The magnetization curve of a spin-½ Heisenberg strip with three sites, one square and two pentagons per cell

Each cell n ∈ ℤ has spins aₙ, bₙ and cₙ of length ½ (ħ = 1), and

H = H₀ − h Sᶻ_total, with H₀ = Σₙ [aₙ·bₙ + aₙ·aₙ₊₁ + 2 bₙ·cₙ + bₙ·cₙ₊₁ + cₙ·bₙ₊₁].

Bound M, the ground state's Sᶻ per cell, for h ≥ 0.

Bounds on energies, M and h are rounded outwards (lower ones down, upper ones up). Widths come from the printed bounds.

Let e(h) be the ground-state energy per cell. At h = 2.4, the translates of

K = 0.5 a₁·b₁ + 0.5 a₂·b₂ + a₁·a₂ + b₁·c₁ + b₂·c₂ + b₁·c₂ + c₁·b₂ − 1.2 aᶻ₁ − 1.2 aᶻ₂ − 1.2 bᶻ₁ − 1.2 bᶻ₂ − 1.2 cᶻ₁ − 1.2 cᶻ₂

add up to H. The lowest sectors of K begin at −2.771 for total Sᶻ = 0 (20 states), −3.082 for 1 (15), −3.051 for 2 (6) and −2.1 for 3 (1). So e(2.4) ≥ −3.082.

Below, L ≤ e comes in the same way from clusters of up to ten spins, with the best added operator that cancels between translates. These are separate certificates, which are not printed, and L(2.4) = −2.963 improves on the bound from K. A matrix-product state with ⟨H₀⟩ ≤ ε and magnetization m (both rounded safely) gives e ≤ U = ε − hm, rounded up. Reversing all spins shows that M ≥ 0 for h > 0. A ground state at h is a trial state at h′, so (h′ − h)M ≤ U(h) − L(h′), and the best h′ on each side gives the last column. A cluster certificate proves M = 1.5 for h > 4.303.

h | ε | m | U | L | proved M
0 | −2.1998 | 0 | −2.1998 | −2.266 | within ±0.17
0.4 | −2.1871 | 0.0625 | −2.2121 | −2.281 | 0 to 0.23
0.8 | −2.14 | 0.1399 | −2.2519 | −2.329 | 0 to 0.31
1.2 | −2.0313 | 0.2471 | −2.3278 | −2.394 | 0.05 to 0.42
1.6 | −1.6704 | 0.5 | −2.4704 | −2.494 | 0.19 to 0.53
2 | −1.6704 | 0.5 | −2.6704 | −2.6802 | 0.44 to 0.74
2.4 | −1.1018 | 0.7613 | −2.9289 | −2.963 | 0.62 to 0.93
2.8 | −0.742 | 0.9002 | −3.2625 | −3.299 | 0.74 to 1.06
3.2 | −0.3994 | 1.0145 | −3.6458 | −3.686 | 0.86 to 1.15
3.6 | −0.0219 | 1.1255 | −4.0737 | −4.105 | 0.96 to 1.29
4 | 0.4813 | 1.2575 | −4.5487 | −4.586 | 1.10 to 1.38
4.4 | 1.5 | 1.5 | −5.1 | −5.1 | 1.5

The trial states stay at m ≈ 1/2 (1/3 of saturation) from h = 1.6 to 2, but with U − L up to 0.0236 there, M is held only loosely. The trial state at h = 1.6 has, averaged over n, ⟨aᶻₙ⟩ = 0.424, ⟨bᶻₙ⟩ = −0.229, ⟨cᶻₙ⟩ = 0.305, ⟨aₙ·bₙ⟩ = −0.385, ⟨aₙ·aₙ₊₁⟩ = 0.179, ⟨bₙ·cₙ⟩ = −0.513, ⟨bₙ·cₙ₊₁⟩ = −0.220 and ⟨cₙ·bₙ₊₁⟩ = −0.220.

At h = 2, the rows 1.6 and 2.4 give (−2.494 + 2.6704)/0.4 ≤ M ≤ (−2.6704 + 2.963)/0.4. That interval depends on the cluster (a run of sites in the order a₁, b₁, c₁, a₂, …) as follows.

best of up to three clusters of each length, by the sum of both L | L(1.6) | L(2.4) | M(2) | width, as a part of saturation | time
a₁…c₂ | −2.771 | −3.082 | 0 to 1.03 | 69% | 0.1 s
b₁…b₃ | −2.653 | −3.02 | 0.04 to 0.88 | 56% | 0.3 s
b₁…c₃ | −2.582 | −2.998 | 0.22 to 0.82 | 40% | 0.5 s
c₁…b₄ | −2.516 | −2.987 | 0.38 to 0.80 | 28% | 2 s
first table (up to 10 spins) | −2.494 | −2.963 | 0.44 to 0.74 | 20% | 11 s

The rounded table can't prove an exactly flat plateau, but it limits how wide one can be. A state of magnetization M has ⟨H₀⟩ ≥ L + hM for every row of the first table. To be a ground state it must lie at or below every trial energy, which is possible only between the fields listed here for chosen values of M.

M | ⟨H₀⟩ ≥ | lowest h | highest h
0 | −2.266 | 0 | (−2.14 + 2.266)/0.1399 ≤ 0.91
1/2 | −1.6802 | (−1.6802 + 2.0313)/(0.5 − 0.2471) ≥ 1.38 | (−1.1018 + 1.6802)/(0.7613 − 0.5) ≤ 2.22
1 | −0.486 | (−0.486 + 1.1018)/(1 − 0.7613) ≥ 2.57 | (−0.0219 + 0.486)/(1.1255 − 1) ≤ 3.70